Local energies of the plaquette Ising ladder in a transverse field

Each cell n ∈ ℤ has two spins ½, with Pauli matrices (Xₙ, Yₙ, Zₙ) and (X′ₙ, Y′ₙ, Z′ₙ), and

H = Σₙ [−ZₙZ′ₙZₙ₊₁Z′ₙ₊₁ − ZₙZₙ₊₁ − Z′ₙZ′ₙ₊₁ − 1.5 (Xₙ + X′ₙ)].

Bound the ground-state energy per cell, e, by Barta's inequality with Jastrow functions.

Bounds are rounded outwards (lower ones down, upper ones and ⟨H⟩ up). Gaps come from the printed bounds.

No off-diagonal element in the z basis is positive. The ground state is then nonnegative, so for any ψ > 0, e is an average of the local energy Hψ/ψ per cell over configurations, and at least its minimum. A pattern lists the sites in the order 1, 1′, 2, … and repeats.

For ψ = 1 the local energy is −6 on ↑↑, −2 on ↑↑↑↓ and −10/3 on ↑↑↑↑↑↓, and a search of all patterns finds nothing lower than −6.

For ψ = Πₙ u^((1/2) (ZₙZₙ₊₁ + Z′ₙZ′ₙ₊₁)), lowering Zₙ multiplies ψ by u^(−Zₙ₋₁ − Zₙ₊₁); lowering Z′ₙ, by u^(−Z′ₙ₋₁ − Z′ₙ₊₁) (with the values before the move).

pattern | local energy | at u = 4/3
↑↑ | −3 − 3u⁻² | −4.6875
↑↑↑↓ | 1 − 1.5(u⁻² + u²) | −2.5104
↑↑↓↓ | 1 − 3u² | −4.3333
↑↑↑↑↑↓ | −4/3 − 1.5u⁻² − 0.5u² | −3.0660
↑↑↑↑↓↓ | −7/3 − u² | −4.1111

Each piece of the local energy depends on at most five consecutive spins, so a configuration is a path through overlapping words, and the lowest is a cycle. The table shows a few, including the lowest from a search of them all, the pattern ↑↑, so e ≥ −4.6875.

For ψ = Πₙ u^((1/2) (ZₙZₙ₊₁ + Z′ₙZ′ₙ₊₁)) v^((1/2) (ZₙZₙ₊₂ + Z′ₙZ′ₙ₊₂)), lowering Zₙ multiplies ψ by u^(−Zₙ₋₁ − Zₙ₊₁) v^(−Zₙ₋₂ − Zₙ₊₂); lowering Z′ₙ, by u^(−Z′ₙ₋₁ − Z′ₙ₊₁) v^(−Z′ₙ₋₂ − Z′ₙ₊₂).

pattern | local energy | at u = 19/14, v = 16/15
↑↑ | −3 − 3u⁻²v⁻² | −4.4316
↑↑↑↓ | 1 − 1.5(u⁻²v⁻² + u²v⁻²) | −2.1440
↑↑↓↓ | 1 − 3u²v⁻² | −3.8564
↑↑↑↑↑↓ | −4/3 − 1.5u⁻²v⁻² − 0.5u²v² | −3.0969
↑↑↑↑↓↓ | −7/3 − u²v² | −4.4289
↑↑↑↑↓↓↓↓ | −1 − 3v² | −4.4133

With words of nine spins, the search finds no cycle below the pattern ↑↑, so e ≥ −4.4316.

A matrix-product state of bond dimension 32 gives e ≤ −3.639. Each row below optimizes one factor for every product of z components of its type and of even degree. Distances count places in the order above. The factors printed above were simplified, so a row of the same type can do better. A gap is the distance to −3.639 as a fraction of |e| ≈ 3.639.

products | factors | e ≥ | gap | some lowest patterns | ⟨H⟩ in ψ | time
pairs, distance ≤ 1 | 2 | −6 | 65% | ↑↑, ↓↑ | −2.99999 | 0.01 s
pairs, distance ≤ 2 | 4 | −4.606 | 27% | ↑↑, ↓↑, ↑↑↓↓ | −3.422 | 0.01 s
pairs, distance ≤ 3 | 6 | −4.606 | 27% | ↑↑, ↓↑, ↑↑↓↓ | −3.422 | 0.01 s
pairs, distance ≤ 4 | 8 | −4.431 | 22% | ↑↑, ↓↑, ↑↑↑↑↓↓ | −3.451 | 0.03 s
pairs, distance ≤ 5 | 10 | −4.431 | 22% | ↑↑, ↓↑, ↑↑↑↑↓↓ | −3.451 | 0.04 s
pairs, distance ≤ 6 | 12 | −4.390 | 21% | ↑↑, ↓↑, ↑↑↑↑↑↑↓↓ | not computed | 0.3 s
degree ≤ 4, distance ≤ 3 | 8 | −4.075 | 12% | ↑↑, ↑↓, ↓↑ | −3.517 | 0.02 s
degree ≤ 4, distance ≤ 4 | 16 | −3.834 | 5.4% | ↑↑, ↑↓, ↓↑ | −3.581 | 0.09 s

So local energies and that state give −3.834 ≤ e ≤ −3.639. The lower bound comes from the optimized factors of the row “degree ≤ 4, distance ≤ 4”, by a separate certificate that is not printed. For comparison, locally translation-invariant density matrices on seven spins give e ≥ −3.769 (0.4 s), a gap of 0.130, which is 1.5 times narrower than the 0.195 of local energies. Altogether, with those density matrices, −3.769 ≤ e ≤ −3.639.